TM gap above band 6 of a rectangular photonic crystal of round rods, with plane group p2mm

Light in the plane of an infinite crystal obeys −∇²E = (2πν)² εE, for the field perpendicular to the plane, where ν is 1 over the vacuum wavelength. The cell is spanned by perpendicular vectors of lengths 1 and 1.5. With centres in fractional coordinates, ε = 16 in discs of radius 0.08 centred at (0.2, 1/4), (0.2, 3/4), (0.8, 1/4) and (0.8, 3/4); ε = 16 in discs of radius 0.11 centred at (1/4, 0) and (3/4, 0); and ε = 1 elsewhere. Bound max ν₆(k) and min ν₇(k) over the Brillouin zone.

Bounds, including that on |k|, are rounded outwards (lower ones down, upper ones up). So are the percentages that bound gap/midgap, which come from the printed bounds on ν.

Wave vectors are listed in the reciprocal basis, so exp(2πi G·r) is periodic for integers G = (h, j), and |G|² = h² + (4/9)j². The discs fill f = 4×π×0.08²/1.5 ≈ 0.05362 and 2×π×0.11²/1.5 ≈ 0.05068 of the cell. So ε has mean 2.565 and Fourier coefficients 15 × Σ f F S, where F = 2J₁(x)/x at x = 2π|G| × radius, and S is the mean of exp(−2πi G·r) over the centres. These are the first few, with each entry calculated from unrounded values:

G | G² | x | F | S | coefficient
(0, 1) | 4/9 | 0.34, 0.46 | 0.986, 0.974 | 0, 1 | 0.740
(1, 0) | 1 | 0.50, 0.69 | 0.969, 0.941 | 0.309, 0 | 0.241
(1, 1) | 13/9 | 0.60, 0.83 | 0.955, 0.916 | 0, 0 | 0
(0, 2) | 16/9 | 0.67, 0.92 | 0.945, 0.898 | −1, 1 | −0.078
(1, 2) | 25/9 | 0.84, 1.15 | 0.915, 0.843 | −0.309, 0 | −0.227
(2, 0) | 4 | 1.01, 1.38 | 0.879, 0.779 | −0.809, −1 | −1.164
(0, 3) | 4 | 1.01, 1.38 | 0.879, 0.779 | 0, 1 | 0.593

Write [g] for a function's matrix in the kept plane waves. Ritz's method, with [ε], gives upper bounds. By Cauchy–Schwarz, multiplication by a positive g is at least the operator that is [1/g]⁻¹ on those waves and 0 on the rest. Apply that to g = c − ε, with a constant c > 16. The omitted waves then decouple and see ε = c. So replacing [ε] by c − [1/g]⁻¹ gives lower bounds, so long as each omitted wave has |k + G|² ≥ cν².

Symmetry and time reversal leave 1/4 of the zone, a quadrilateral with corners Γ = (0, 0), Y = (0, 1/2), X = (1/2, 0) and S = (1/2, 1/2). There |k| ≤ 0.601, so c = (least omitted |G| − 0.601)²/0.87², rounded down, serves up to ν = 0.87. Where a coarse search puts the edges:

waves | next G² | c | ν₆ at Y | ν₇ at Γ | time
15 | 4 | 2.58 | ≤ 0.652, no lower bound | ≤ 0.796, no lower bound | 5 ms
47 | 97/9 | 9.5 | ≤ 0.589, no lower bound | ≤ 0.746, no lower bound | 7 ms
133 | 256/9 | 29.5 | [0.534, 0.560] | [0.693, 0.725] | 47 ms
349 | 676/9 | 85.9 | [0.5530, 0.5578] | [0.7152, 0.7194] | 0.4 s

With 349 waves, the symmetry points and corners have:

k | vacuum ν² | ν₆ | ν₇
Γ | 0, 4/9 (×2), 1 (×2), 13/9 (×4) | [0.545, 0.550] | [0.715, 0.720]
Y | 1/9 (×2), 1 (×2), 10/9 (×4) | [0.553, 0.558] | [0.720, 0.724]
X | 1/4 (×2), 25/36 (×4), 73/36 (×4) | [0.485, 0.489] | [0.795, 0.800]
S | 13/36 (×4), 5/4 (×4) | [0.525, 0.530] | [0.805, 0.808]

The quadratic form is convex in k. So on a triangle, the top Ritz value in the centre's six lowest states is greatest at a corner, and bounds ν₆ from above. Five triangles give ν₆ ≤ 0.5724, as the worst cell keeps the better bound that the same test gave on a larger cell, from which it was cut:

corners | its ν there | bound kept from a larger cell
Γ, Y, (1/4, 1/4) | 0.5585, 0.5683, 0.5487 | –
Γ, (1/4, 0), (1/4, 1/4) | 0.5649, 0.5309, 0.5432 | –
(1/4, 0), X, (1/4, 1/4) | 0.5307, 0.4977, 0.5474 | –
(1/4, 1/4), Y, S | 0.5436, 0.5795, 0.5420 | 0.5724 on Γ, Y, S
(1/4, 1/4), X, S | 0.5461, 0.5004, 0.5475 | –

For ν₇, take the lower-bound form, replace it by its tangent in k at the centre, and add a large penalty, of rank six, on its own six lowest states there. The least eigenvalue is then at most ν₇², and concave in k, so it's least at a corner. Five triangles give ν₇ ≥ 0.6836:

corners | its ν there
Γ, Y, (1/4, 1/4) | 0.6935, 0.6904, 0.7298
Γ, (1/4, 0), (1/4, 1/4) | 0.6962, 0.7383, 0.7334
(1/4, 0), X, (1/4, 1/4) | 0.7385, 0.7802, 0.7338
(1/4, 1/4), Y, S | 0.7356, 0.6836, 0.7633
(1/4, 1/4), X, S | 0.7303, 0.7786, 0.7816

Now bisect the worst cell repeatedly, each half keeping its parent's bound if that is better.

triangles | max ν₆ ≤ | min ν₇ ≥ | gap/midgap ≥ | time
2 + 2 | 0.6075 | 0.6408 | 5.3% | 0.2 s
5 + 5 | 0.5724 | 0.6836 | 17.7% | 0.5 s
20 + 20 | 0.5584 | 0.7127 | 24.2% | 2.3 s
80 + 80 | 0.5578 | 0.7152 | 24.7% | 8.1 s

So 0.5578 < ν < 0.7152 has no TM mode. Conversely ν₆ ≥ 0.5530 at Y and ν₇ ≤ 0.7194 at Γ, which encloses both edges and limits the ratio to 26.2%. Before rounding, the cutoff's uncertainty in those two levels makes up nearly all of the enclosures' combined width. Those two Ritz states hold 93% and 47% of their electric energy where ε = 16.

TE modes fill this gap: band 2 runs from below 0.317 at Y to above 0.569 at Γ and band 4 runs from below 0.562 at S to above 0.78 at Y.

With 147 waves and other sizes:

radius | max ν₆ | min ν₇
0.065, 0.095 | [0.563, 0.634] | [0.724, 0.771]
0.075, 0.105 | [0.529, 0.581] | [0.692, 0.740]
0.085, 0.115 | [0.499, 0.541] | [0.653, 0.706]
0.095, 0.125 | [0.480, 0.510] | [0.610, 0.663]

Raising ε anywhere lowers every frequency, so 0.581 < ν < 0.653 stays free of TM modes even if each radius errs independently by up to 0.005.